Order of two Bloch levels at k = (1, 0, 0) in a base-centred orthorhombic lattice with space group Cmc2₁

A particle in the infinite continuum has H = −∇² + V, with

V = 0.8 C₁ + 0.6 C₂ + 0.3 C₃
C₁ = cos x cos y
C₂ = cos x sin y sin z
C₃ = sin 2y cos z

The coordinates are the phases bᵢ·r of the conventional cell's reciprocal basis, so ∇² = ∂x² + 1.5∂y² + 2∂z², with energies in units of ħ²b₁²/2m. Reciprocal vectors G = (h, j, l) have integer entries with h + j even, and |G|² = h² + 1.5j² + 2l².

At Bloch vector k = (1, 0, 0), sector A is even under (x, y, z) → (x, −y, z + π), and odd under (−x, y, z). Sector B is even under (−x, y, z) and (x, −y, z + π). Bound their lowest levels, E_A and E_B, and Δ = E_B − E_A.

Bounds and percentage ranges are rounded outwards (lower limits down, upper ones up). Percentages, and bounds on Δ for this V, come from the printed numbers.

Term by term V ≥ −(0.8×1 + 0.6×1 + 0.3×1) = −1.7, and subdividing the cell proves V ≥ v = −1.11.

Sector A has symmetrized waves of kinetic energy 1, 5.5, 7, …, of which eleven are needed.

function | kinetic energy t | mean square
f₁ = sin x | 1 | 1/2
f₂ = sin 2x cos y | 5.5 | 1/4
f₃ = sin x cos 2y | 7 | 1/4
f₄ = sin 2x sin y cos z | 7.5 | 1/8
f₅ = sin 2x sin y sin z | 7.5 | 1/8
f₆ = sin 3x | 9 | 1/2
f₇ = sin x sin 2y cos z | 9 | 1/8
f₈ = sin x sin 2y sin z | 9 | 1/8
f₉ = sin 3x cos 2y | 15 | 1/4
f₁₀ = sin 3x sin 2y sin z | 17 | 1/8
f₁₁ = sin 2x sin 3y cos z | 19.5 | 1/8

C₁f₁ = (1/2) f₂
C₂f₁ = (1/2) f₅
C₃f₁ = f₇
Vf₁ = 0.4 f₂ + 0.3 f₅ + 0.3 f₇
C₁f₂ = (1/4) f₁ + (1/4) f₃ + (1/4) f₆ + (1/4) f₉
C₂f₂ = (1/4) f₈ + (1/4) f₁₀
C₃f₂ = (1/2) f₄ + (1/2) f₁₁
Vf₂ = 0.2 f₁ + 0.2 f₃ + 0.15 f₄ + 0.2 f₆ + 0.15 f₈ + 0.2 f₉ + 0.15 f₁₀ + 0.15 f₁₁

So f₁ has energy θ = 1, and squared couplings (after normalization) w₂ = 0.4²/2 = 0.08, w₅ = 0.3²/4 = 0.0225 and w₇ = 0.3²/4 = 0.0225. Orthogonal to f₁ and f₂, H ≥ t + v ≥ 7 − 1.11 = 5.89. So E = 0.9748 is a lower bound if the Schur complement of H − E on f₁ and f₂ is nonnegative. Each other function lowers that by at most the product of its couplings over t + v − E, which leaves 1/2 × [[a, b], [b, c]], with
a = 0.0252 − 0.0225/5.4152 − 0.0225/6.9152 ≥ 0.01779
c = 2.2626 − 0.02/4.9152 − 0.005625/5.4152 − 0.045625/6.9152 − 0.02/12.9152 − 0.005625/14.9152 − 0.005625/17.4152 ≥ 2.24864
b = 0.2
As a > 0 and ac ≥ b², E_A ≥ 0.9748. From above, f₁ + u f₂ has energy (1 + 0.4 u + 2.75 u²)/(1 + 0.5 u²), and u = −0.089 gives E_A ≤ 0.9823.

Sector B starts at t = 1, 1.5, 3.5, …, of which ten are needed.

function | t | mean square
g₁ = cos x | 1 | 1/2
g₂ = cos y | 1.5 | 1/2
g₃ = sin y sin z | 3.5 | 1/4
g₄ = sin y cos z | 3.5 | 1/4
g₅ = cos 2x cos y | 5.5 | 1/4
g₆ = cos x cos 2y | 7 | 1/4
g₇ = cos 2x sin y sin z | 7.5 | 1/8
g₈ = cos x sin 2y sin z | 9 | 1/8
g₉ = cos x sin 2y cos z | 9 | 1/8
g₁₀ = sin 3y cos z | 15.5 | 1/4

C₁g₁ = (1/2) g₂ + (1/2) g₅
C₂g₁ = (1/2) g₃ + (1/2) g₇
C₃g₁ = g₉
Vg₁ = 0.4 g₂ + 0.3 g₃ + 0.4 g₅ + 0.3 g₇ + 0.3 g₉
C₁g₂ = (1/2) g₁ + (1/2) g₆
C₂g₂ = (1/2) g₈
C₃g₂ = (1/2) g₄ + (1/2) g₁₀
Vg₂ = 0.4 g₁ + 0.15 g₄ + 0.4 g₆ + 0.3 g₈ + 0.15 g₁₀

Here θ = 1, and w₂ = 0.4² = 0.16, w₃ = 0.3²/2 = 0.045, w₅ = 0.4²/2 = 0.08, w₇ = 0.3²/4 = 0.0225 and w₉ = 0.3²/4 = 0.0225. Keeping g₁ and g₂, with E = 0.729 below 3.5 − 1.11:
a = 0.271 − 0.045/1.661 − 0.08/3.661 − 0.0225/5.661 − 0.0225/7.161 ≥ 0.2149
c = 0.771 − 0.01125/1.661 − 0.08/5.161 − 0.0225/7.161 − 0.01125/13.661 ≥ 0.7447
b = 0.4
As a > 0 and ac ≥ b², E_B ≥ 0.729. From above, g₁ + u g₂ has energy (1 + 0.8 u + 1.5 u²)/(1 + u²), and u = −0.55 gives E_B ≤ 0.779.

So far −0.2533 ≤ Δ ≤ −0.1958, which already puts B lower. Now let P project on a sector's n functions of least kinetic energy, listed above or not. Ritz's upper bound ignores the rest. Schur's lower bound keeps the couplings to them, but lowers V to −1.11 among them. Aronszajn's lowers W = V + 1.11 ≥ 0 to WP(PWP)⁻¹PW, and also bounds the second level, which Temple's inequality needs.

sector | n | Ritz (upper) | Schur | Aronszajn | Temple | (upper − best lower)/splitting | time
A | 1 | 1.000 | 0.969 | 0.970 | 0.964 | 13% | 4 ms
A | 3 | 0.9823 | 0.9748 | 0.9748 | 0.9720 | 3.2% | 4 ms
A | 10 | 0.975959 | 0.975933 | 0.975933 | 0.975874 | 0.011% | 5 ms
A | 25 | 0.97593613 | 0.97593531 | 0.97593531 | 0.97593189 | 0.00035% | 6 ms
B | 1 | 1.00 | 0.18 | 0.30 | −1.08 | 300% | 5 ms
B | 4 | 0.765 | 0.737 | 0.738 | 0.630 | 12% | 4 ms
B | 13 | 0.74288 | 0.74261 | 0.74261 | 0.73910 | 0.12% | 5 ms
B | 29 | 0.7426400 | 0.7426304 | 0.7426305 | 0.7424498 | 0.0041% | 6 ms
B | 68 | 0.74263095 | 0.74263093 | 0.74263093 | 0.74263059 | 8.6×10⁻⁶% | 15 ms

Hence −0.23330520 ≤ Δ ≤ −0.23330436, and B is lower. Among all the levels at this k (uncertified), E_A is band 2 and E_B is band 1.

First-order perturbation theory gives Δ = 0, missing the splitting. Second order gives 1 − 0.08/4.5 − 0.0225/6.5 − 0.0225/8 ≈ 0.9759482 for A, which is provably too high, by 0.0051% to 0.0056% of |Δ|. For B it gives 1 − 0.16/0.5 − 0.045/2.5 − 0.08/4.5 − 0.0225/6.5 − 0.0225/8 ≈ 0.6379482, which is provably too low, by about 45% of |Δ|.

By Hellmann–Feynman, ⟨C⟩ is a level's slope in that term's amplitude. Every term has mean 0 in f₁ and g₁. The means in the converged states are uncertified, and the last column is proved.

term | mean in state A | in state B | Δ without the term
C₁ | −0.04 | −0.46 | [−0.0179, −0.0178]
C₂ | −0.01 | −0.05 | [−0.222, −0.221]
C₃ | −0.02 | −0.02 | [−0.233, −0.232]